Moment hierarchy for the spin-1 Heisenberg model on a modulated triangular lattice, J = (0.2, 1, 0.4, 0.5)

Spins 1 sit on an infinite triangular lattice with a periodic pattern of couplings. Its 2D cell has four sites (A1 to A4), and A1(1,0) is A1 shifted by (1,0) cells. Each cell's twelve bonds form four symmetry classes:
class 1, J₁ = 0.2: A1–A4, A2–A3 (making dimers)
class 2, J₂ = 1: A1–A1(1,0), A2–A2(1,0), A3–A3(1,0), A4–A4(1,0) (making chains)
class 3, J₃ = 0.4: A1–A2, A1–A2(1,0), A3–A4(0,1), A3–A4(−1,1) (making chains)
class 4, J₄ = 0.5: A1–A4(−1,0), A2–A3(−1,0) (making dimers)
H = Σ J Sᵢ·Sⱼ counts each bond once, with ħ = 1. Bound the ground-state energy per site, e.

Bounds and proved ranges are rounded outwards (lower ends down, upper ends up). Gaps and percentages come from the printed numbers.

Let c₁, c₂, c₃, c₄ be the means of ⟨S·S⟩ over each class. Then e = 0.1 c₁ + c₂ + 0.4 c₃ + 0.25 c₄. Squares give a first bound. Their four-spin terms cancel by S×S = iS, and an unbonded pair is given its extreme S·S.
Let S be A1's spin, and L₁ the spin of A4, L₂ the sum over A1(1,0), A1(−1,0), L₃ the sum over A2, A2(1,0) and L₄ the spin of A4(−1,0). For U = −3.42 S − 0.04 L₁ − L₂ − 0.29 L₃ − 0.46 L₄ + iS×(0.04 L₁ + L₂ + 0.29 L₃ + 0.46 L₄) and V = 3.42 + S·(0.04 L₁ + L₂ + 0.29 L₃ + 0.46 L₄),
  0 ≤ U†·U + V² = 35.0892 + 0.816 S·L₁ + 17.52 S·L₂ + 5.6985 S·L₃ + 8.8044 S·L₄ + 0.0048 L₁² + 0.24 L₁·L₂ + 0.0696 L₁·L₃ + 0.1104 L₁·L₄ + 3L₂² + 1.74 L₂·L₃ + 2.76 L₂·L₄ + 0.2523 L₃² + 0.8004 L₃·L₄ + 0.6348 L₄².
On average S·L₁ = c₁, S·L₂ = 2c₂, S·L₃ = 2c₃, S·L₄ = c₄, L₁² = 2, L₁·L₂ ≤ 1 + c₄, L₁·L₃ ≤ 2, L₁·L₄ = c₂, L₂² ≤ 6, L₂·L₃ ≤ 2 + 2c₃, L₂·L₄ ≤ 1 + c₁, L₃² = 4 + 2c₂, L₃·L₄ ≤ 2 and L₄² = 2, so 3.576 c₁ + 35.655 c₂ + 14.877 c₃ + 9.0444 c₄ ≥ −63.5976.
Multiplying by 0.02764 gives e ≥ −1.75784 + R, with the remainder R = 0.00116 c₁ + 0.0145 c₂ − 0.01121 c₃ + 0.00002 c₄ (rounded away from zero). Since c₁ ≥ −2, c₂ ≥ −2, c₃ ≤ 1 and c₄ ≥ −2, R ≥ −0.04257. So e ≥ −1.8005.

Any state bounds e from above. These repeat a unit along the given cell vectors, perhaps with commuting or disjoint gates on top, so that interval arithmetic can evaluate them on the infinite lattice.
optimized unit | repeated by | e ≤
eight unentangled spins | (2,0) (1,−1) | −1.15 + 10⁻⁶
eight spins with 24 commuting gates exp(−iθSᶻSᶻ), one a bond, in local axes | (2,0) (1,−1) | −1.4147
two 8-site clusters | (2,1) (2,−1) | −1.3770
two 8-site clusters joined by four 3-site and one 2-site gate | (2,1) (2,−1) | −1.4601

The matrix ⟨P†Q⟩ over any list of operators is positive semidefinite in every state. A ground state averaged over symmetries keeps its energy, so entries can be equated under translations and 4 point operations, and many vanish or coincide by spin symmetries and time reversal. Optimizing over the remaining entries, or moments, is a semidefinite program, whose dual certificate is verified in interval arithmetic. The list is centred on A1, with 1 included, and reach is the sum of an operator's sites' distances from the centre, in bonds. For example, with A1, A4, A1(1,0) as sites 0 to 2, the matrix's real part, summed over components, includes
P \ Q | S₀ | S₁ | S₂ | iS₀×S₁ | iS₀×S₂
S₀ | 2 | c₁ | c₂ | −c₁ | −c₂
S₁ | c₁ | 2 | c₄ | c₁ | 0
S₂ | c₂ | c₄ | 2 | 0 | c₂
iS₀×S₁ | −c₁ | c₁ | 0 | 4 − c₁ − ⟨(S₀·S₁)²⟩ | 2c₄ − Re⟨(S₀·S₁)(S₀·S₂)⟩
iS₀×S₂ | −c₂ | 0 | c₂ | 2c₄ − Re⟨(S₀·S₁)(S₀·S₂)⟩ | 4 − c₂ − ⟨(S₀·S₂)²⟩

rung | operators added (how many) | moments | e ≥ | relative gap to −1.4601 | uncertified c₁, c₂, c₃, c₄ | seconds
1 | Sᵢ to reach 1 (7) | 11 | −2.3479 | 61% | 1.85, −1.94, −0.24, −1.98 | <0.1
2 | Sᵢ to reach 2 (19) | 37 | −2.3479 | 61% | 1.85, −1.94, −0.24, −1.98 | <0.1
3 | Sᵢ·Sⱼ on bonds to reach 2 (12) | 85 | −2.3479 | 61% | 1.85, −1.94, −0.24, −1.98 | <0.1
4 | Sᵢ×Sⱼ on bonds to reach 3 (30) | 325 | −1.6059 | 10% | 0.70, −1.38, −0.16, −0.93 | 0.1
5 | rank-2 SᵢSⱼ on bonds to reach 2 (12) | 325 | −1.6059 | 10% | 0.70, −1.38, −0.16, −0.93 | 0.1
6 | products of spins two steps apart to reach 2 (63) | 968 | −1.5857 | 8.6% | 0.73, −1.36, −0.15, −0.95 | 0.6
7 | three-spin products to reach 2 (60) | 1243 | −1.5752 | 7.9% | 0.74, −1.36, −0.14, −0.95 | 1
8 | Sᵢ to reach 5 (91); Sᵢ·Sⱼ on bonds to reach 4 (42); Sᵢ×Sⱼ on bonds to reach 4 (42); rank-2 SᵢSⱼ on bonds to reach 4 (42) | 4244 | −1.5603 | 6.9% | 0.70, −1.35, −0.13, −0.92 | 20
Rank 2 is the symmetric traceless part of the tensor product, and pairs two steps apart get all three products. Three-spin products live on connected triples, as Sᵢ(Sⱼ·Sₖ) and Sᵢ·(Sⱼ×Sₖ). The levels of a bond require −c₁ ≥ −1, but rungs 1, 2 and 3 have −1.85, −1.85 and −1.85. Rung 4 has −0.70.

Starting from rung 7's −1.5752, each group of operators is either dropped or extended by one shell, and the extensions' gains were used to choose rung 8:
operators | e ≥ if dropped | next reach (how many) | moments | e ≥ if extended
Sᵢ | −1.6199 | 3 (37) | 1716 | −1.5690
Sᵢ·Sⱼ on bonds | −1.5834 | 3 (30) | 1424 | −1.5742
Sᵢ×Sⱼ on bonds | −1.6257 | 4 (42) | 1571 | −1.5741
rank-2 SᵢSⱼ on bonds | −1.5752 | 3 (30) | 1424 | −1.5752
products of spins two steps apart | −1.5913 | 3 (135) | 2178 | −1.5731
three-spin products | −1.5857 | not run | – | –
Dropping Sᵢ×Sⱼ on bonds costs most, 0.0505 or 44% of that rung's gap. Of the extensions that were run, that of Sᵢ gains most, 0.0062 or 5.4% of that rung's gap.

Rung 8 raises the −1.8005 worked out above to −1.5603, with a separate certificate that isn't printed. So −1.5603 ≤ e ≤ −1.4601, which is 0.3101 to 0.4103 below the unentangled state's −1.15. Diagonalizing 12 sites with periods (3,0) (0,1) gives an uncertified −1.2391, which the upper bound rules out for the infinite lattice. Minimizing and maximizing a mean under rung 7 and e ≤ −1.4601 bounds it too.
symmetry-averaged mean | rung 8, uncertified | best trial state | proved range
c₁ | 0.698 | 0.661 | ≥ −0.408
c₂ | −1.350 | −1.333 | −1.452 to −1.050
c₃ | −0.126 | −0.045 | not run
c₄ | −0.919 | −0.701 | −1.506 to 0.136
S·S on A1–A3 (2 steps) | 0.155 | not run | −0.883 to 0.914
S·S on A1–A2(−1,0) (2 steps) | 0.267 | not run | −0.435 to 0.807
S·S on A1–A2(0,−1) (3 steps) | −0.056 | not run | −0.504 to 0.432
S·S on A1–A4(0,1) (3 steps) | 0.356 | not run | not run
S·S on A1–A1(0,1) (4 steps) | 0.350 | not run | not run

At other values of J₃, rung 7 and a state with commuting gates, its repeating unit and angles chosen afresh for each row, give these bounds, beside the rung's uncertified means:
J₃ | e ≥ | e ≤ | relative gap | c₁ | c₂ | c₃ | c₄ | S·S on A1–A3
−0.2 | −1.5543 | −1.4111 | 10% | 0.78 | −1.38 | 0.06 | −0.96 | −0.12
0 | −1.5476 | −1.4100 | 9.8% | 0.79 | −1.39 | 0.00 | −0.96 | 0.00
0.2 | −1.5548 | −1.4111 | 10% | 0.78 | −1.38 | −0.07 | −0.96 | 0.13
0.6 | −1.6096 | −1.4014 | 15% | 0.70 | −1.32 | −0.21 | −0.95 | 0.29
0.8 | −1.6592 | −1.4680 | 13% | 0.63 | −1.25 | −0.29 | −0.95 | 0.35
1.2 | −1.8144 | −1.6172 | 12% | 0.43 | −1.03 | −0.50 | −0.93 | 0.48